Cm³⁷⁺ with a weaker or stronger exclusion principle

The curium ion Cm³⁷⁺ has 59 electrons and a fixed nucleus, with H = Σᵢ(−½∇ᵢ² − 96/rᵢ) + W (continuum, nonrelativistic, atomic units), where W sums 1/rᵢⱼ over 1711 pairs. Suppose that the electrons were fermions with g spin states: g = 2 is the real case, and g = 59 has the same lowest energy as bosons. Bound the lowest energy E(g) for g = 1, 2, 3, 4, 5 and 59.

Bounds on energies and on their ratios are rounded outwards (lower ones down, upper ones up). Gaps and percentages come from the printed numbers.

Without W, shell n holds gn² particles at −4608/n²:

g | shell populations | Σ 1/(2n²) | E(g) ≥
1 | 1, 4, 9, 16, 25, 4 | 23/9 | −23552
2 | 2, 8, 18, 31 | 127/32 | −36576
3 | 3, 12, 27, 17 | 161/32 | −46368
4 | 4, 16, 36, 3 | 195/32 | −56160
5 | 5, 20, 34 | 62/9 | −63488
59 | 59 | 59/2 | −271872

Smearing the 59 electrons to Gaussians of width s lowers their repulsion, and their difference from a screening charge (charges q shaped like exp(−r²/a²)) has a positive Coulomb energy. Dropping that square gives Onsager's inequality W ≥ Σᵢu(rᵢ) − D, with u(r) = maxₛ[Σq erf(r/√(a² + s²))/r − 1/(√(2π)s)] and D = ΣΣqq′/√(π(a² + a′²)). That leaves independent electrons, whose lowest levels we add up. This holds for every g, with g(2l + 1) places in each level of −½∇² − 96/r + u.

For g = 1, (q, a) = (2.1, 0.026), (7.3, 0.079), (17.5, 0.2), (31.7, 0.46) gives D ≤ 4873.56 and, per electron, the lower bounds 1s −4285.83, 2s −877.47, 2p³ −867.23, 3s −295.17, 3p³ −288.94, 3d⁵ −276.68, 4s −122.15, 4p³ −118.51, 4d⁵ −111.41, 4f⁷ −101.27, 5s −60.14, 5p³ −58.12, 5d⁵ −54.21, 5f⁷ −48.68, 5g⁹ −41.75, 6s −35.38, 6p³ −34.29, so E(1) ≥ −13414.31 − 4873.56 ≥ −18288. Hartree–Fock for 1s 2s 2p³ 3s 3p³ 3d⁵ 4s 4p³ 4d⁵ 4f⁷ 5s 5p³ 5d⁵ 5f⁷ 5g⁹ 6s 6p³ gives E(1) ≤ −18101.

For g = 2, (q, a) = (1.6, 0.015), (6.1, 0.042), (15.5, 0.11), (35.6, 0.27) gives D ≤ 7840.64 (the unrounded sum of self-energies near 68.1, 353, 871, 1873 and cross terms near 247, 252, 238, 906, 897, 2136) and, per electron, the lower bounds 1s² −4109.40, 2s² −762.22, 2p⁶ −741.80, 3s² −229.78, 3p⁶ −219.42, 3d¹⁰ −199.76, 4s² −91.44, 4p⁶ −86.47, 4d¹⁰ −77.09, 4f¹³ −64.02, so E(2) ≥ −20272.58 − 7840.64 ≥ −28114. Hartree–Fock for [Kr] 4d¹⁰ 4f¹³ gives E(2) ≤ −27715.

For g = 3, (q, a) = (2.2, 0.013), (9, 0.041), (26, 0.12), (21.6, 0.3) gives D ≤ 9805.10 and, per electron, the lower bounds 1s³ −3979.41, 2s³ −693.15, 2p⁹ −664.01, 3s³ −203.30, 3p⁹ −190.30, 3d¹⁵ −166.10, 4s³ −84.67, 4p⁹ −79.27, 4d⁵ −69.59, so E(3) ≥ −26123.26 − 9805.10 ≥ −35929. Hartree–Fock for 1s³ 2s³ 2p⁹ 3s³ 3p⁹ 3d¹⁵ 4s³ 4p⁹ 4d⁵ gives E(3) ≤ −35359.

For g = 4, (q, a) = (2.9, 0.012), (12.2, 0.043), (32.9, 0.13), (10.9, 0.25) gives D ≤ 12368.40 and, per electron, the lower bounds 1s⁴ −3858.38, 2s⁴ −626.12, 2p¹² −590.22, 3s⁴ −173.77, 3p¹² −159.05, 3d²⁰ −131.71, 4s³ −75.55, so E(4) ≥ −30485.17 − 12368.40 ≥ −42854. Hartree–Fock for 1s⁴ 2s⁴ 2p¹² 3s⁴ 3p¹² 3d²⁰ 4s³ gives E(4) ≤ −42098.

For g = 5, (q, a) = (3.7, 0.012), (14.8, 0.043), (21.2, 0.12), (19.3, 0.19) gives D ≤ 13791.29 and, per electron, the lower bounds 1s⁵ −3770.04, 2s⁵ −592.87, 2p¹⁵ −550.73, 3s⁵ −164.83, 3p¹⁵ −149.35, 3d¹⁴ −122.02, so E(5) ≥ −34848.18 − 13791.29 ≥ −48640. Hartree–Fock for 1s⁵ 2s⁵ 2p¹⁵ 3s⁵ 3p¹⁵ 3d¹⁴ gives E(5) ≤ −47750.

For g = 59, (q, a) = (6.6, 0.0064), (31, 0.014), (21.2, 0.028) gives D ≤ 80686.60 (the unrounded sum of self-energies near 2715, 27385, 6404 and cross terms near 14998, 5497, 23689) and, per electron, the lower bounds 1s⁵⁹ −1793.76, so E(59) ≥ −105831.84 − 80686.60 ≥ −186519. Hartree–Fock for 1s⁵⁹ gives E(59) ≤ −180314. By hand, 59 copies of exp(−ζr) with ζ = 96 − 5 × 58/16 = 77.875 give −59ζ²/2 ≤ −178903.

Each gap, split by evaluating the steps in the determinant, against its exchange and self-interaction energy X (uncertified):

g | gap | gap/upper bound's size | smearing loss | dropped square | the rest | X | gap/X
1 | 187 | 1.0% | 69 | 116 | 2 | 327 | 0.57
2 | 399 | 1.4% | 174 | 222 | 3 | 417 | 0.96
3 | 570 | 1.6% | 254 | 312 | 4 | 467 | 1.2
4 | 756 | 1.8% | 338 | 413 | 5 | 527 | 1.4
5 | 890 | 1.9% | 399 | 486 | 5 | 560 | 1.6
59 | 6205 | 3.4% | 2436 | 3720 | 49 | 1385 | 4.5

Thomas–Fermi theory would make E proportional to g^(2/3), which ratios of the bounds can test.

g | (g/2)^(2/3) | E(g)/E(2), certified | that scaling is
1 | 0.630 | 0.643 to 0.660 | too small
3 | 1.310 | 1.257 to 1.297 | too large
4 | 1.587 | 1.497 to 1.547 | too large
5 | 1.842 | 1.698 to 1.756 | too large
59 | 9.547 | 6.413 to 6.730 | too large

So the exclusion principle costs Cm³⁷⁺ between 152200 and 158804 hartree.